A ground-state bootstrap for a spin-½ chain with XIZ, ZIX, XXZ, ZXX and X terms

Each site n ∈ ℤ has a spin ½, with Pauli matrices Xₙ, Yₙ, Zₙ, and

H = Σₙ [XₙZₙ₊₂ + ZₙXₙ₊₂ + 1.5 (XₙXₙ₊₁Zₙ₊₂ + ZₙXₙ₊₁Xₙ₊₂) − Xₙ].

Without a trial state, bound ⟨Xₙ⟩ and the energy per site, e, in every translation-invariant ground state.

Bounds are rounded outwards (lower ones down, upper ones up). Widths and percentages come from the printed bounds.

A ground state is stationary and no local operator A can lower its energy, so ⟨[H, A]⟩ = 0 and ⟨A†[H, A]⟩ ≥ 0. Here

[H, Xₙ] = 2i(Xₙ₋₂Yₙ + YₙXₙ₊₂ + 1.5Xₙ₋₂Xₙ₋₁Yₙ + 1.5YₙXₙ₊₁Xₙ₊₂),
[H, Yₙ] = 2i(−Zₙ − Xₙ₋₂Xₙ + Zₙ₋₂Zₙ − XₙXₙ₊₂ + ZₙZₙ₊₂ − 1.5Xₙ₋₂Xₙ₋₁Xₙ + 1.5Zₙ₋₂Xₙ₋₁Zₙ + 1.5Xₙ₋₁ZₙZₙ₊₁ + 1.5Zₙ₋₁ZₙXₙ₊₁ − 1.5XₙXₙ₊₁Xₙ₊₂ + 1.5ZₙXₙ₊₁Zₙ₊₂),
[H, Zₙ] = 2i(Yₙ − Zₙ₋₂Yₙ − YₙZₙ₊₂ − 1.5Zₙ₋₂Xₙ₋₁Yₙ − 1.5Xₙ₋₁YₙZₙ₊₁ − 1.5Zₙ₋₁YₙXₙ₊₁ − 1.5YₙXₙ₊₁Zₙ₊₂).

A semidefinite program over locally translation-invariant density matrices on four spins gives only ⟨Xₙ⟩ ≥ −1. Each line adds one equation, or the real part of one inequality, rescaled and with its strings translated to the origin. It was picked for its gain and brevity, from up to 12 violated ones tried at that step. Its value at the previous optimum and the program's new bound follow. Any last steps that gained almost nothing are left out.
- A = Z₁Y₂ + iZ₁Z₂: ⟨8X₁ + 8Z₁ − 4X₁X₂ + 6X₁Z₂ − 10X₁Z₃ − 4Z₁X₃ − 5X₁X₂Z₃ − 15Z₁X₂X₃ + 4Z₁X₃X₄ + 6Z₁X₂X₃X₄⟩ ≥ 4 (was −12.00), and now ⟨Xₙ⟩ ≥ −0.630.
- A = Y₁Z₂ + Z₁Y₂: ⟨8X₁ − 2X₁Z₂ − 2Z₁X₂ − 6X₁Z₃ − 6Z₁X₃ − 2X₁Z₄ − 2Z₁X₄ − 6X₁X₂Z₃ − 6Z₁X₂X₃ − 3Z₁X₂X₄ − 3X₁X₃Z₄⟩ ≥ 0 (was −2.72), and now ⟨Xₙ⟩ ≥ −0.592.
- A = Y₁Z₂: ⟨3X₁Z₂ + 2Y₁Y₂ − 2Z₁Z₂ − 2X₁Z₂X₃ − 2Z₁Y₂Y₃ + 2Z₁Z₂Z₃ − 2Y₁Y₂Z₄ − 2X₁X₃Z₄ + 2Z₁Z₃Z₄ − 3X₁X₂X₃Z₄ − 3Y₁Y₂X₃Z₄ + 3Z₁X₂Z₃Z₄⟩ = 0 (was 2.67), and now ⟨Xₙ⟩ ≥ −0.575.
- A = Y₁Z₂ + iZ₁Z₂: ⟨8X₁ + 8Z₁ − 4X₁X₂ + 6Z₁X₂ − 4X₁Z₃ − 10Z₁X₃ − 15X₁X₂Z₃ − 5Z₁X₂X₃ + 4X₁X₂Z₄ + 6X₁X₂X₃Z₄⟩ ≥ 4 (was −0.46), and now ⟨Xₙ⟩ ≥ −0.563.

Starting afresh from ⟨Xₙ⟩ ≤ 1:
- A = Y₁: ⟨2Z₁ + 4X₁X₃ − 4Z₁Z₃ + 6X₁X₂X₃ − 3X₁Z₂Z₃ − 6Z₁X₂Z₃ − 3Z₁Z₂X₃⟩ = 0 (was 10.00), and now ⟨Xₙ⟩ ≤ 0.819.

Starting afresh from e ≤ 2.715:
- A = 3Y₁ + Y₁X₂: ⟨20X₁ + 12X₁X₂ − 18Z₁X₂ − 60X₁Z₃ − 60Z₁X₃ − 99X₁X₂Z₃ − 105Z₁X₂X₃ − 12X₁Z₃X₄ − 12Z₁X₃X₄ − 18X₁X₂Z₃X₄ − 18Z₁X₂X₃X₄⟩ ≥ 0 (was −221.59), and now e ≤ 0.861.
- A = Z₁Y₂ + 3iZ₁Z₂: ⟨40X₁ + 24Z₁ − 12X₁X₂ + 18X₁Z₂ − 42X₁Z₃ − 24Z₁X₃ − 45X₁X₂Z₃ − 63Z₁X₂X₃ + 12Z₁X₃X₄ + 18Z₁X₂X₃X₄⟩ ≥ 12 (was −47.72), and now e ≤ 0.333.
- A = 3X₁Y₂ + iX₁Z₂: ⟨20X₁ + 24Z₁ + 18X₁Z₂ + 18Z₁X₂ − 40X₁Z₃ − 58Z₁X₃ − 117X₁X₂Z₃ − 45Z₁X₂X₃ + 12X₁Z₃X₄ + 18X₁X₂Z₃X₄⟩ ≥ 12 (was −53.02), and now e ≤ 0.186.

The state may be averaged over complex conjugation and over the Pauli strings that commute with H, which settles many equations. With the remaining ones that fit the window (for single strings A within it), and the inequalities of all A on k adjacent spins, the bounds are as follows. Widths are those of e, relative to the estimate |e| ≈ 3.2614 from the trial state below.

spins | k | equations | ⟨Xₙ⟩ | e | width / |e| | time
3 | 1 | 1 | −0.879 to 0.819 | −4.100 to 0.726 | 148% | 0.07 s
4 | 2 | 5 | −0.403 to 0.815 | −3.810 to −0.186 | 111% | 0.2 s
5 | 3 | 22 | −0.026 to 0.766 | −3.3270 to −1.307 | 62% | 2 s
6 | 3 | 92 | 0.005 to 0.747 | −3.298 to −1.348 | 60% | 30 s

A matrix-product state of bond dimension 32 has ⟨Xₙ⟩ = 0.7354 and proves e ≤ −3.2614. On five spins:

conditions | ⟨Xₙ⟩
equations only | −0.786 to 0.770
equations, k = 1 | −0.700 to 0.770
equations, k = 2 | −0.320 to 0.770
equations, k = 3 | −0.026 to 0.766
e ≤ −3.2614 only | 0.606 to 0.801
equations, k = 3, e ≤ −3.2614 | 0.669 to 0.747

The interval from commutators, of width 0.792, is 4.1 times wider than the one from the trial energy, of width 0.195. On five spins positivity alone gives e ≥ −3.3296, and commutators raise that to −3.3270, closing about 4% of its gap to −3.2614. Without a trial state, the best bounds are 0.005 ≤ ⟨Xₙ⟩ ≤ 0.747 and −3.298 ≤ e ≤ −1.348. They come from the first table's row for six spins. The programs' certificates are not printed.